The zero-point energy of springs on a graph of five sites and seven bonds

Each site has a position x and a momentum p = −i∂/∂x. Enclose the lowest eigenvalue E₀ of
  (a) 2H = Σ pᵢ² + 2x₁² + x₂² + x₃² + 2x₄² + 2x₅² + 3(x₁ − x₂)² + 3(x₁ − x₃)² + (x₂ − x₃)² + 3(x₂ − x₄)² + 3(x₂ − x₅)² + 3(x₃ − x₄)² + 3(x₃ − x₅)²
  (b) 2H = Σ pᵢ² + 4x₁² + 2x₂² + 2x₃² + 4x₄² + 2x₅² + 3(x₁ − x₂)² + 4(x₁ − x₃)² + 3(x₂ − x₃)² + 4(x₂ − x₄)² + 3(x₂ − x₅)² + 3(x₃ − x₄)² + 3(x₃ − x₅)²
  (c) 2H = Σ pᵢ² + 3x₁² + 3x₂² + 3x₃² + 3x₄² + 3x₅² + 2(x₁ − x₂)² + 2(x₁ − x₃)² + 2(x₂ − x₃)² + 2(x₂ − x₄)² + 2(x₂ − x₅)² + 2(x₃ − x₄)² + 2(x₃ − x₅)²

Bounds are rounded outwards (lower ones down, upper ones up), and the rounded matrix W has its diagonal lowered where the proof needs it. Percentages come from the rounded numbers as printed.

(a) The potential is xᵀKx/2, with K = [[8, −3, −3, 0, 0], [−3, 11, −1, −3, −3], [−3, −1, 11, −3, −3], [0, −3, −3, 8, 0], [0, −3, −3, 0, 8]]. Dropping the springs gives E₀ ≥ 1 + 3√2/2 ≥ 3.1213, and a product of Gaussians gives E₀ ≤ ½Σ√Kᵢᵢ = 3√2 + √11 ≤ 7.5593. The exact answer is ½ tr √K, so let W be a rounded, symmetric √K. With A = ∇ + Wx and R = K − W², 2H = A†·A + ΣWᵢᵢ + xᵀRx. If R is diagonally dominant then R ⪰ 0, and ½ tr W is a lower bound. The energy of the state exp(−xᵀWx/2) exceeds that by ¼ tr(RW⁻¹), which is at most (tr R)/(4w) if W ⪰ w > 0.

Keeping only the diagonal and the bonds, take W = [[2.3, −0.6, −0.6, 0, 0], [−0.6, 3, −0.3, −0.6, −0.6], [−0.6, −0.3, 3, −0.6, −0.6], [0, −0.6, −0.6, 2.3, 0], [0, −0.6, −0.6, 0, 2.3]].
Then R = [[1.99, 0, 0, −0.72, −0.72], [0, 0.83, −0.28, 0, 0], [0, −0.28, 0.83, 0, 0], [−0.72, 0, 0, 1.99, −0.72], [−0.72, 0, 0, −0.72, 1.99]], whose diagonal dominates by 0.55, 0.55, 0.55, 0.55, 0.55. So E₀ ≥ 6.45. Gershgorin's discs give w = 0.9, and E₀ ≤ 6.45 + 7.63/(4·0.9) = 617/72 ≤ 8.5695, which does not improve on the earlier upper bound.

Take W = [[2.68, −0.56, −0.56, −0.12, −0.12], [−0.56, 3.1, −0.32, −0.56, −0.56], [−0.56, −0.32, 3.1, −0.56, −0.56], [−0.12, −0.56, −0.56, 2.68, −0.12], [−0.12, −0.56, −0.56, −0.12, 2.68]].
Then R = [[0.1616, −0.0768, −0.0768, 0.0016, 0.0016], [−0.0768, 0.3468, 0.0432, −0.0768, −0.0768], [−0.0768, 0.0432, 0.3468, −0.0768, −0.0768], [0.0016, −0.0768, −0.0768, 0.1616, 0.0016], [0.0016, −0.0768, −0.0768, 0.0016, 0.1616]], whose diagonal dominates by 0.0048, 0.0732, 0.0732, 0.0048, 0.0048. So E₀ ≥ 7.12. Gershgorin's discs give w = 1.1, and E₀ ≤ 7.12 + 1.1784/(4·1.1) ≤ 7.3879.

Hence 7.12 ≤ E₀ ≤ 7.3879, a gap of 6.3% of the upper bound on what the springs add (7.3879 − 3.1213 = 4.2666). Numerically (uncertified) E₀ ≈ 7.2156, so the upper bound has 64% of the slack.

(b) Now K = [[11, −3, −4, 0, 0], [−3, 15, −3, −4, −3], [−4, −3, 15, −3, −3], [0, −4, −3, 11, 0], [0, −3, −3, 0, 8]]. Without springs, E₀ ≥ 2 + 3√2/2 ≥ 4.1213, and a product of Gaussians gives E₀ ≤ ½Σ√Kᵢᵢ = √2 + √11 + √15 ≤ 8.6039.

Keeping only the diagonal and the bonds, take W = [[2.9, −0.5, −0.6, 0, 0], [−0.5, 3.6, −0.5, −0.6, −0.5], [−0.6, −0.5, 3.6, −0.5, −0.5], [0, −0.6, −0.5, 2.9, 0], [0, −0.5, −0.5, 0, 2.4]].
Then R = [[1.98, −0.05, −0.35, −0.6, −0.55], [−0.05, 0.93, −0.25, −0.35, −0.25], [−0.35, −0.25, 0.93, −0.05, −0.25], [−0.6, −0.35, −0.05, 1.98, −0.55], [−0.55, −0.25, −0.25, −0.55, 1.74]], whose diagonal dominates by 0.43, 0.03, 0.03, 0.43, 0.14. So E₀ ≥ 7.7. Gershgorin's discs give w = 1.4, and E₀ ≤ 7.7 + 7.56/(4·1.4) = 9.05, which does not improve on the earlier upper bound.

Take W = [[3.18, −0.5, −0.62, −0.1, −0.1], [−0.5, 3.68, −0.52, −0.62, −0.52], [−0.62, −0.52, 3.68, −0.5, −0.52], [−0.1, −0.62, −0.5, 3.18, −0.1], [−0.1, −0.52, −0.52, −0.1, 2.7]].
Then R = [[0.2332, −0.0064, −0.1088, 0.006, −0.0044], [−0.0064, 0.2824, −0.0632, −0.1088, −0.0648], [−0.1088, −0.0632, 0.2824, −0.0064, −0.0648], [0.006, −0.1088, −0.0064, 0.2332, −0.0044], [−0.0044, −0.0648, −0.0648, −0.0044, 0.1492]], whose diagonal dominates by 0.1076, 0.0392, 0.0392, 0.1076, 0.0108. So E₀ ≥ 8.21. Gershgorin's discs give w = 1.46, and E₀ ≤ 8.21 + 1.1804/(4·1.46) ≤ 8.4122.

Hence 8.21 ≤ E₀ ≤ 8.4122, a gap of 4.7% of the upper bound on what the springs add (8.4122 − 4.1213 = 4.2909). Numerically E₀ ≈ 8.2926, so the upper bound has 59% of the slack.

(c) Now K = [[7, −2, −2, 0, 0], [−2, 11, −2, −2, −2], [−2, −2, 11, −2, −2], [0, −2, −2, 7, 0], [0, −2, −2, 0, 7]]. Without springs, E₀ ≥ 5√3/2 ≥ 4.3301, and a product of Gaussians gives E₀ ≤ ½Σ√Kᵢᵢ = 3√7/2 + √11 ≤ 7.2853.

Keeping only the diagonal and the bonds, take W = [[2.4, −0.4, −0.4, 0, 0], [−0.4, 3.1, −0.4, −0.4, −0.4], [−0.4, −0.4, 3.1, −0.4, −0.4], [0, −0.4, −0.4, 2.4, 0], [0, −0.4, −0.4, 0, 2.4]].
Then R = [[0.92, 0.04, 0.04, −0.32, −0.32], [0.04, 0.75, 0, 0.04, 0.04], [0.04, 0, 0.75, 0.04, 0.04], [−0.32, 0.04, 0.04, 0.92, −0.32], [−0.32, 0.04, 0.04, −0.32, 0.92]], whose diagonal dominates by 0.2, 0.63, 0.63, 0.2, 0.2. So E₀ ≥ 6.7. Gershgorin's discs give w = 1.5, and E₀ ≤ 6.7 + 4.26/(4·1.5) = 7.41, which does not improve on the earlier upper bound.

Take W = [[2.56, −0.38, −0.38, −0.06, −0.06], [−0.38, 3.2, −0.38, −0.38, −0.38], [−0.38, −0.38, 3.2, −0.38, −0.38], [−0.06, −0.38, −0.38, 2.56, −0.06], [−0.06, −0.38, −0.38, −0.06, 2.56]].
Then R = [[0.1504, −0.0012, −0.0012, 0.0148, 0.0148], [−0.0012, 0.1824, −0.0012, −0.0012, −0.0012], [−0.0012, −0.0012, 0.1824, −0.0012, −0.0012], [0.0148, −0.0012, −0.0012, 0.1504, 0.0148], [0.0148, −0.0012, −0.0012, 0.0148, 0.1504]], whose diagonal dominates by 0.1184, 0.1776, 0.1776, 0.1184, 0.1184. So E₀ ≥ 7.04. Gershgorin's discs give w = 1.68, and E₀ ≤ 7.04 + 0.816/(4·1.68) = 5013/700 ≤ 7.1615.

Hence 7.04 ≤ E₀ ≤ 7.1615, a gap of 4.3% of the upper bound on what the springs add (7.1615 − 4.3301 = 2.8314). Numerically E₀ ≈ 7.1173, so the lower bound has 64% of the slack.